Stretching zero-point energy of difluoro(vinyl)silane

Consider the 8 bonds of difluoro(vinyl)silane (SMILES C=C[SiH](F)F), with the dihedral H–Si–C–C near 120°, leaving out all other motion: 1 is Si–F (1.620 Å, a = 1.77 Å⁻¹); 2 is C–Si (1.849 Å, a = 1.52 Å⁻¹); 3 is C–C (1.341 Å, a = 1.83 Å⁻¹); 4 is Si–F (1.621 Å, a = 1.78 Å⁻¹); 5 is Si–H (1.479 Å, a = 1.47 Å⁻¹); 6 is C–H (1.098 Å, a = 1.93 Å⁻¹); 7 is C–H (1.096 Å, a = 1.92 Å⁻¹); 8 is C–H (1.095 Å, a = 1.91 Å⁻¹). With Δrᵢ a bond's extension and aᵢ its Morse parameter, let xᵢ = aᵢΔrᵢ ∈ ℝ, pᵢ = −i∂/∂xᵢ and yᵢ = 1 − exp(−xᵢ). Wilson's kinetic matrix and B3LYP/def2-SVP force constants, rounded and without couplings under 0.4%, give symmetric matrices g and f. In cm⁻¹, H = p·gp + y·fy, with

p·gp = 4.67p₁² + 4.64p₂² + 9.41p₃² + 4.72p₄² + 37.4p₅² + 67.5p₆² + 66.8p₇² + 66.1p₈² − 1.1(p₁p₂ + p₁p₄) − 0.91p₁p₅ − 4.1p₂p₃ − (p₂p₄ + p₄p₅) − 1.2p₂p₅ − 4p₂p₆ − 4.8p₃p₆ − 5.3p₃p₇ − 5.1p₃p₈ − 4.6p₇p₈,
y·fy = 44600y₁² + 36100y₂² + 72800y₃² + 43600y₄² + 35300y₅² + 36600y₆² + 37700y₇² + 38300y₈² + 2100(y₁y₂ + y₁y₄) + 1300(y₁y₅ + y₃y₇) + 3200y₂y₃ + 2400y₂y₄ + 800y₂y₅ + 450y₂y₆ − 320y₂y₈ + 1100(y₃y₆ + y₄y₅) + 1400y₃y₈.

Bound its lowest eigenvalue E. All claims are about this model, not about experiment.

Bounds, including any figure marked "at least", are rounded outwards (lower ones down, upper ones up); within lower bounds, ε and d·η/2 are rounded up, and the bonds' energies down. The percentages below come from the printed numbers.

Uncoupled, each bond would be a Morse oscillator with energy √(gᵢᵢfᵢᵢ) − gᵢᵢ/4, in all 455.212 + 408.113 + 825.324 + 452.463 + 1139.658 + 1554.907 + 1570.234 + 1574.585 = 7980.496. Since |2gᵢⱼpᵢpⱼ| ≤ ε(gᵢᵢpᵢ² + gⱼⱼpⱼ²) for ε = |gᵢⱼ|/√(gᵢᵢgⱼⱼ), and likewise for f, paying for the cross terms leaves the shares (0.728, 0.303, 0.384, 0.737, 0.881, 0.79, 0.859, 0.862) of the gᵢᵢ and (0.932, 0.886, 0.93, 0.93, 0.956, 0.982, 0.987, 0.981) of the fᵢᵢ. So E ≥ 375.07 + 211.7 + 493.71 + 374.69 + 1046.24 + 1371.06 + 1446.86 + 1448.9 = 6768.23, and with one quantum in bond 2 the next level is at least 7189.53.

Completing a square with any vector field F(x) gives p·gp ≥ div F − F·g⁻¹F. Take F = N(y − η) for a matrix N with diagonal d, so that div F = Σdᵢ(1 − yᵢ), and put η = f⁻¹d/2. What remains is a quadratic form, and

E ≥ tr N − d·η/2 whenever f − Nᵀg⁻¹N ⪰ 0.

For N = diag(390.6, 214.2, 547.1, 390, 1109.1, 1441.3, 1486.6, 1492.4) that matrix has the pivots 10700, 24200, 34300, 8780, 1770, 2920, 2850, 8.72, and E ≥ 7071.3 − 54.60. The choice N = √(gf) makes the matrix vanish. Its trace is half the sum of the harmonic frequencies 727.0, 884.8, 950.7, 1641.1, 2297.4, 3128.5, 3148.9, 3232.7, which before their rounding is at least 8005.57. It has d = (453.68, 392.46, 814.76, 451.05, 1148.63, 1570.12, 1585.33, 1589.56) and η = (0.00463, 0.00471, 0.00495, 0.00473, 0.0161, 0.0213, 0.0209, 0.0207), whose unrounded values give d·η/2 ≤ 64.07.

From above, take the product of exp(−bᵢ(1 − mᵢ)xᵢ + bᵢyᵢ), with b = (97.73, 88.21, 87.96, 96.11, 30.72, 23.29, 23.76, 24.07) and means ⟨y⟩ = m = (0.00465, 0.00493, 0.00503, 0.00475, 0.0161, 0.0214, 0.021, 0.0207). Its energy is 3958.69 (kinetic) + 3958.27 (variances) + 64.51 (m·fm). Ritz's method multiplies it by polynomials in y. Each distance below is to the best opposite bound, 7941.50 or 7941.62, relative to the anharmonic correction 64.07.

method | bound | distance | time
N diagonal | ≥ 7016.70 | 1440% | 30 ms
N on bonds that meet (32 entries) | ≥ 7930.3 | 18% | 60 ms
N full (64 entries) | ≥ 7941.50 | 0.19% | 30 ms
degree 0 (1 function) | ≤ 7981.5 | 62% | 50 ms
degree 2 (45 functions) | ≤ 7943.1 | 2.5% | 60 ms
degree 4 (495 functions) | ≤ 7941.68 | 0.28% | 90 ms
degree 6 (3003 functions) | ≤ 7941.62 | 0.19% | 200 ms

Temple's inequality cannot start, since 7189.53 is 752 below the trial energy. So 7941.50 ≤ E ≤ 7941.62 for difluoro(vinyl)silane, and the uncoupled value is too high by at least 38.

Forcing some entries of N to zero, and maximizing its trace again, shows what the 5 kinds of pair with the largest |NᵢⱼNⱼᵢ| are worth; the loss is the fall in the lower bound. Couplings are relative to the geometric mean of the diagonal, and the correlation of the y's is the Ritz state's.

pairs | bonds | in g | in f | correlation | loss
(2,3) | C–Si, C–C | −0.310 | 0.031 | −0.169 | 170
(3,7) | C–C, C–H | −0.106 | 0.012 | −0.057 | 96
(3,8) | C–C, C–H | −0.102 | 0.013 | −0.056 | 91
(3,6) | C–C, C–H | −0.095 | 0.011 | −0.052 | 90
(2,6) | C–Si, C–H | −0.113 | 0.006 | −0.052 | 83

For other masses, recalculate the full N, and the Ritz value at degree 6 with b and m adapted to the new g. A deuteron on bond 5 makes g₅₅ = 19.34 and 7622.37 ≤ E ≤ 7622.49. A deuteron on bond 6 makes g₆₆ = 36.37 and 7526.79 ≤ E ≤ 7526.93. A deuteron on bond 7 makes g₇₇ = 35.99 and 7524.36 ≤ E ≤ 7524.49. A deuteron on bond 8 makes g₈₈ = 35.61 and 7523.26 ≤ E ≤ 7523.39. In this model deuterium therefore prefers bond 8 (C–H), by at least 0.97 cm⁻¹.

Gaps and ratios use the printed bounds unless stated. Intermediate decimals and uncertified values are each rounded from full precision. The final lower bound is that of the full N, kept to eight decimals.